A sum of squares for a Heisenberg magnet on a graph of eight sites and eight bonds

Site i has spin sᵢ and spin vector Sᵢ (ħ = 1). Enclose the lowest eigenvalue E₀ of
  (a) H = S₁·S₂ + S₁·S₃ + 2S₂·S₄ + S₃·S₅ + 2S₄·S₆ + 2S₄·S₇ + 2S₅·S₇ + 2S₇·S₈, with all spins 1/2
  (b) H = 4S₁·S₂ + S₁·S₃ + 4S₂·S₄ + 4S₃·S₅ + S₄·S₆ + S₄·S₇ + 4S₅·S₇ + S₇·S₈, with all spins 1/2

Bounds are rounded outwards (lower ones down, upper ones up). Percentages come from the rounded numbers as printed.

(a) The aim is to write the energy as a constant plus squares A†A, whose means cannot be negative. Write [i j] for 4Sᵢ·Sⱼ. For spins ½, [i j]² = 3 − 2[i j] and [i j][j k] + [j k][i j] = 2[i k]. H is unchanged by the site permutation (1 3)(2 5)(4 7)(6 8). Average the ground state over the group that this generates, and write ≃ between operators that then have equal means. Let K = 4H ≃ 2[1 2] + [1 3] + 4[2 4] + 4[4 6] + 2[4 7], and take
  A₁ = 9 + 2[2 4] + 2[4 6] + [4 7]
    A₁² = 108 + 28[2 4] + 28[4 6] + 16[4 7] + 8[2 6] + 4[2 7] + 4[6 7] ≃ 108 + 28[2 4] + 28[4 6] + 16[4 7] + 8[2 6] + 4[2 7] + 4[4 8]
  A₂ = 11 + 3[1 2] + 2[2 4]
    A₂² = 160 + 48[1 2] + 36[2 4] + 12[1 4]
  A₃ = 5 + 2[1 2] + 3[1 3] + 6[2 3]
    A₃² = 172 + 48[1 2] + 36[1 3]
Let W = 9A₁² + A₂² + 2A₃², and compare it with the energy term by term:
operator | coefficient in W | in 72K
[1 2] | 48 + 2·48 = 144 | 144
[1 3] | 2·36 = 72 | 72
[2 4] | 9·28 + 36 = 288 | 288
[4 6] | 9·28 = 252 | 288
[4 7] | 9·16 = 144 | 144
[2 6] | 9·8 = 72 | 0
[2 7] | 9·4 = 36 | 0
[4 8] | 9·4 = 36 | 0
[1 4] | 12 | 0
1 | 9·108 + 160 + 2·172 = 1476 | 0
So 72K ≃ W − 1476 + 36[4 6] − 72[2 6] − 36[2 7] − 36[4 8] − 12[1 4]. As ⟨W⟩ ≥ 0 and each bracket is −3 or 1, 4E₀ ≥ (−1476 − 108 − 72 − 36 − 36 − 12)/72 = −145/6 ≥ −24.1667.

For an upper bound, take 2a + 2b − 2c + d, where a = (1,3)(2,4)(5,6)(7,8), b = (1,2)(3,5)(4,6)(7,8), c = (1,3)(2,8)(4,6)(5,7), d = (1,3)(2,5)(4,7)(6,8) are products of singlets (↑↓ − ↓↑)/√2. Between two of them, Sᵢ·Sⱼ is −3/4 or 3/4 times the overlap if their bonds link i to j in an odd or even number of steps, and otherwise 0. So
  ⟨a|H|a⟩ = (3/4)(−1 − 2 − 2) = −15/4
  ⟨a|b⟩ = 1/4, ⟨a|H|b⟩ = (3/16)(−1 − 1 − 2 − 1 − 2 − 2) = −27/16
  ⟨a|c⟩ = −1/4, ⟨a|H|c⟩ = (−3/16)(−1 − 2 − 2 − 2 − 2 − 2) = 33/16
  ⟨a|d⟩ = 1/4, ⟨a|H|d⟩ = (3/16)(−1 − 2 − 2 − 2 − 2 − 2) = −33/16
  ⟨b|H|b⟩ = (3/4)(−1 − 1 − 2 − 2) = −9/2
  ⟨b|c⟩ = −1/4, ⟨b|H|c⟩ = (−3/16)(−1 − 1 − 1 − 2 − 2 − 2) = 27/16
  ⟨b|d⟩ = 1/4, ⟨b|H|d⟩ = (3/16)(−1 − 1 − 1 − 2 − 2 − 2) = −27/16
  ⟨c|H|c⟩ = (3/4)(−1 − 2 − 2) = −15/4
  ⟨c|d⟩ = −1/4, ⟨c|H|d⟩ = (−3/16)(−1 − 2 − 2 − 2 − 2 − 2) = 33/16
  ⟨d|H|d⟩ = (3/4)(−1 − 2) = −9/4
and ⟨H⟩ = [4·(−15/4) + 8·(−27/16) − 8·(33/16) + 4·(−33/16) + 4·(−9/2) − 8·(27/16) + 4·(−27/16) + 4·(−15/4) − 4·(33/16) − 9/4]/[4 + 8·(1/4) − 8·(−1/4) + 4·(1/4) + 4 − 8·(−1/4) + 4·(1/4) + 4 − 4·(−1/4) + 1] = −117/22 ≤ −5.3181.

Hence −6.0417 ≤ E₀ ≤ −5.3181, a gap of 14% of the trial energy's depth below the spectrum's mean (at 0). Numerically (uncertified) E₀ ≈ −5.5865, so the lower bound has 63% of the slack.

(b) Average as before. Let K = 4H ≃ 8[1 2] + [1 3] + 8[2 4] + 2[4 6] + [4 7], and take
  A₁ = 7 + [2 4] + 2[4 6] + [4 7]
    A₁² = 67 + 12[2 4] + 20[4 6] + 12[4 7] + 4[2 6] + 2[2 7] + 4[6 7] ≃ 67 + 12[2 4] + 20[4 6] + 12[4 7] + 4[2 6] + 2[2 7] + 4[4 8]
  A₂ = 4 + [1 3] + [3 5]
    A₂² = 22 + 6[1 3] + 6[3 5] + 2[1 5] ≃ 22 + 6[1 3] + 6[1 2] + 2[1 5]
  A₃ = 4 + [3 5] + [5 7]
    A₃² = 22 + 6[3 5] + 6[5 7] + 2[3 7] ≃ 22 + 6[1 2] + 6[2 4] + 2[1 4]
Let W = A₁² + 2A₂² + 14A₃²:
operator | in W | in 12K
[1 2] | 2·6 + 14·6 = 96 | 96
[1 3] | 2·6 = 12 | 12
[2 4] | 12 + 14·6 = 96 | 96
[4 6] | 20 | 24
[4 7] | 12 | 12
[2 6] | 4 | 0
[2 7] | 2 | 0
[4 8] | 4 | 0
[1 5] | 2·2 = 4 | 0
[1 4] | 14·2 = 28 | 0
1 | 67 + 2·22 + 14·22 = 419 | 0
So 12K ≃ W − 419 + 4[4 6] − 4[2 6] − 2[2 7] − 4[4 8] − 4[1 5] − 28[1 4]. Thus 4E₀ ≥ (−419 − 12 − 4 − 2 − 4 − 4 − 28)/12 = −473/12 ≥ −39.4167.

For an upper bound, take 4a − 3b − 3c + 2d, where a = (1,2)(3,5)(4,6)(7,8), b = (1,2)(3,8)(4,6)(5,7), c = (1,6)(2,4)(3,5)(7,8), d = (1,6)(2,4)(3,8)(5,7). So
  ⟨a|H|a⟩ = (3/4)(−4 − 4 − 1 − 1) = −15/2
  ⟨a|b⟩ = −1/2, ⟨a|H|b⟩ = (−3/8)(−4 − 4 − 1 − 4 − 1) = 21/4
  ⟨a|c⟩ = −1/2, ⟨a|H|c⟩ = (−3/8)(−4 − 4 − 4 − 1 − 1) = 21/4
  ⟨a|d⟩ = 1/4, ⟨a|H|d⟩ = (3/16)(−4 − 4 − 4 − 1 − 4 − 1) = −27/8
  ⟨b|H|b⟩ = (3/4)(−4 − 1 − 4) = −27/4
  ⟨b|c⟩ = 1/4, ⟨b|H|c⟩ = (3/16)(−4 − 4 − 4 − 1 − 4 − 1) = −27/8
  ⟨b|d⟩ = −1/2, ⟨b|H|d⟩ = (−3/8)(−4 − 4 − 1 − 4) = 39/8
  ⟨c|H|c⟩ = (3/4)(−4 − 4 − 1) = −27/4
  ⟨c|d⟩ = −1/2, ⟨c|H|d⟩ = (−3/8)(−4 − 4 − 4 − 1) = 39/8
  ⟨d|H|d⟩ = (3/4)(−4 − 4) = −6
and ⟨H⟩ = [16·(−15/2) − 24·(21/4) − 24·(21/4) + 16·(−27/8) + 9·(−27/4) + 18·(−27/8) − 12·(39/8) + 9·(−27/4) − 12·(39/8) + 4·(−6)]/[16 − 24·(−1/2) − 24·(−1/2) + 16·(1/4) + 9 + 18·(1/4) − 12·(−1/2) + 9 − 12·(−1/2) + 4] = −999/110 ≤ −9.0818.

Hence −9.8542 ≤ E₀ ≤ −9.0818, a gap of 8.5% of the trial energy's depth below the spectrum's mean (at 0). Numerically E₀ ≈ −9.2648, so the lower bound has 76% of the slack.